A one-dimensional atom ABCD with contact forces

The real line holds one particle A of mass 1 and charge −1, one particle B of mass 1 and charge 1, one particle C of mass 2 and charge 1 and a fixed centre D of charge −1. H = Σpᵢ²/2mᵢ + Σgᵢⱼδ(xᵢ − xⱼ) over six pairs (ħ = 1), with the charges' products g(AB) = −1, g(AC) = −1, g(AD) = 1, g(BC) = 1, g(BD) = −1 and g(CD) = −1. Is ABCD stable, and where is the bottom E of its spectrum?

Decimal bounds, including those on the margin of stability, are rounded outwards (lower ones down, upper ones up). Percentages come from the printed bounds.

A pair of reduced mass μ has the cusp exp(−κ|x|), with κ = −μg: κ(AB) = 1 × 1/2 = 1/2, κ(AC) = 1 × 2/3 = 2/3, κ(AD) = −1 × 1 = −1, κ(BC) = −1 × 2/3 = −2/3, κ(BD) = 1 × 1 = 1 and κ(CD) = 1 × 2 = 2. So AB is bound at −½ × 1/2 × 1 = −1/4, AC is bound at −½ × 2/3 × 1 = −1/3, BD is bound at −½ × 1 × 1 = −1/2 and CD is bound at −½ × 2 × 1 = −1.

Share each particle's kinetic energy equally among its attractive pairs (two for A, two for B, two for C), which then have reduced masses μ(AB) = 1, μ(AC) = 4/3, μ(BD) = 2 and μ(CD) = 4. Dropping the AD and BC repulsion leaves E ≥ −Σμg²/2 = −25/6 ≥ −4.1667.

Barta: E is at least the least Hψ/ψ of any positive ψ. The product ψ of the six cusps cancels every δ, and decays in each gap at the rate a = Σκ of the pairs spanning it. With vᵢ = −∂ᵢ ln ψ/mᵢ, the twelve orderings up to reflection have
ordering | a | v | Hψ/ψ = −Σ½mv²
ABCD | 1/6, 0, 2 | −1/6, 1/6, −1, 0 | −37/36
ABDC | 1/6, 0, 2 | −1/6, 1/6, 0, 1 | −37/36
ACBD | 1/6, 5/6, 2 | −1/6, −1/3, −7/6, 0 | −29/36
ACDB | 1/6, 5/6, 5/6 | −1/6, −1/3, 0, 5/6 | −17/36
ADBC | 1/6, 25/6, 2 | −1/6, 0, 13/6, 1 | −121/36
ADCB | 1/6, 25/6, 5/6 | −1/6, 0, 5/3, 5/6 | −113/36
BACD | 5/6, 0, 2 | −5/6, 5/6, −1, 0 | −61/36
BADC | 5/6, 0, 2 | −5/6, 5/6, 0, 1 | −61/36
BCAD | 5/6, 25/6, 2 | −5/6, −5/3, 13/6, 0 | −197/36
BDAC | 5/6, 5/6, 2 | −5/6, 0, −7/6, 1 | −73/36
CABD | 2, 5/6, 2 | −1, 7/6, −7/6, 0 | −85/36
CBAD | 2, 25/6, 2 | −1, −13/6, 13/6, 0 | −205/36
The least value, in CBAD, proves E ≥ −205/36 ≥ −5.6945. The rate between AB and CD is 0, so ψ is not normalizable and is no trial state.

The v need not be a gradient. Squaring ∂ᵢ + mᵢvᵢ proves E ≥ −max Σ½mv² whenever the separation speeds of two neighbours, before and after their exchange, add up to at least −2g: 2 for AB, 2 for AC, −2 for AD, −2 for BC, 2 for BD and 2 for CD. The centre D keeps v = 0. The optimum rounds to this, with v reversed and negated in mirror images.
ordering | v | Σ½mv²
ABCD | −1.2, 0.38, −0.93, 0 | 1.6571
ABDC | −0.95, −0.28, 0, 1.07 | 1.63535
ACBD | −1.52, −0.24, −0.93, 0 | 1.64525
ACDB | −0.98, −0.77, 0, 1.07 | 1.64555
ADBC | 0, 0, 1.72, 0.42 | 1.6556
ADCB | 0, 0, 1.23, 0.53 | 1.65335
BACD | −1.1, −0.68, −0.9, 0 | 1.6462
BADC | −0.66, 0.67, 0, 1.1 | 1.65225
BCAD | −0.01, −0.74, 1.48, 0 | 1.64285
BDAC | −1.08, 0, −1.19, 0.6 | 1.65125
CABD | −1.07, −0.35, −0.92, 0 | 1.62935
CBAD | −0.01, −1.28, 1.29, 0 | 1.65135
In BADC, for instance, BA has 1.33 + 0.67 = 2 with ABDC, AD has −0.67 − 1.19 = −1.86 with BDAC and DC has 1.1 + 0.9 = 2 with BACD. Hence E ≥ −1.6571.

For an upper bound, let the rate in a gap depend freely on the two groups that it separates: a = 0.66 for A–BCD, 0.84 for B–ACD, 2 for C–ABD, 2.4 for D–ABC, 0.53 for AB–CD, 1.6 for AC–BD and 3.6 for AD–BC.
ordering | probability, rounded to sum to 1 | v | Σ½mv² | contacts Σga
ABCD | 0.1565 | −0.66, 0.13, −0.935, 0 | 1.100 | −0.66 + 0.53 − 2.4 = −2.53
ABDC | 0.1878 | −0.66, 0.13, 0, 1 | 1.226 | −0.66 − 0.53 − 2 = −3.19
ACBD | 0.0518 | −0.66, −0.47, −0.8, 0 | 0.7587 | −0.66 + 1.6 − 2.4 = −1.46
ACDB | 0.1481 | −0.66, −0.47, 0, 0.84 | 0.7915 | −0.66 − 1.6 − 0.84 = −3.1
ADBC | 0.0277 | −0.66, 0, 1.6, 1 | 2.498 | 0.66 − 3.6 + 2 = −0.94
ADCB | 0.0658 | −0.66, 0, 1.38, 0.84 | 2.475 | 0.66 − 3.6 + 0.84 = −2.1
BACD | 0.1230 | −0.84, 0.31, −0.935, 0 | 1.275 | −0.84 − 0.53 − 2.4 = −3.77
BADC | 0.1476 | −0.84, 0.31, 0, 1 | 1.401 | −0.84 + 0.53 − 2 = −2.31
BCAD | 0.0181 | −0.84, −1.38, 1.2, 0 | 2.977 | 0.84 − 3.6 + 2.4 = −0.36
BDAC | 0.0489 | −0.84, 0, −0.4, 1 | 1.433 | −0.84 + 1.6 − 2 = −1.24
CABD | 0.0171 | −1, 0.4, −0.8, 0 | 1.400 | −2 − 1.6 − 2.4 = −6
CBAD | 0.0076 | −1, −1.6, 1.2, 0 | 3.000 | 2 − 3.6 + 2.4 = 0.8
The unrounded entries give E ≤ −1.3370, and sums of 3, 8 and 24 such functions give −1.3516, −1.3768 and −1.3895 (1.2 s).

Against E ≤ −1.3895, relative gaps are 200% for shared kinetic energy, 310% for Barta and 19% for the unrounded v, whose bound is −1.6478 (30 ms). Dropping the AD repulsion lowers that to −1.953. Dropping the BC repulsion lowers that to −2.121. Uncertified, the optimum's multipliers (and the trial state) give probability 0.110 (0.174) to ABDC, 0.099 (0.153) to ACDB and 0.158 (0.141) to BADC, the trial state's three likeliest orderings, while ⟨δ⟩ is 0.55 (0.50) for AB, 0.65 (0.45) for AC, under 0.01 (0.26) for AD, 0.24 (0.32) for BC, 0.66 (0.60) for BD and 1.67 (1.82) for CD.

The same bound on the fragments gives thresholds of −5/4 for AB + CD, at least −1.2415 for B + ACD, at least −1.0926 for A + BCD, −5/6 for AC + BD, at least −0.7763 for C + ABD, at least −0.5472 for D + ABC and 0 for AD + BC. So ABCD is stable, by at least 0.1395 and at most 0.3978, against AB + CD.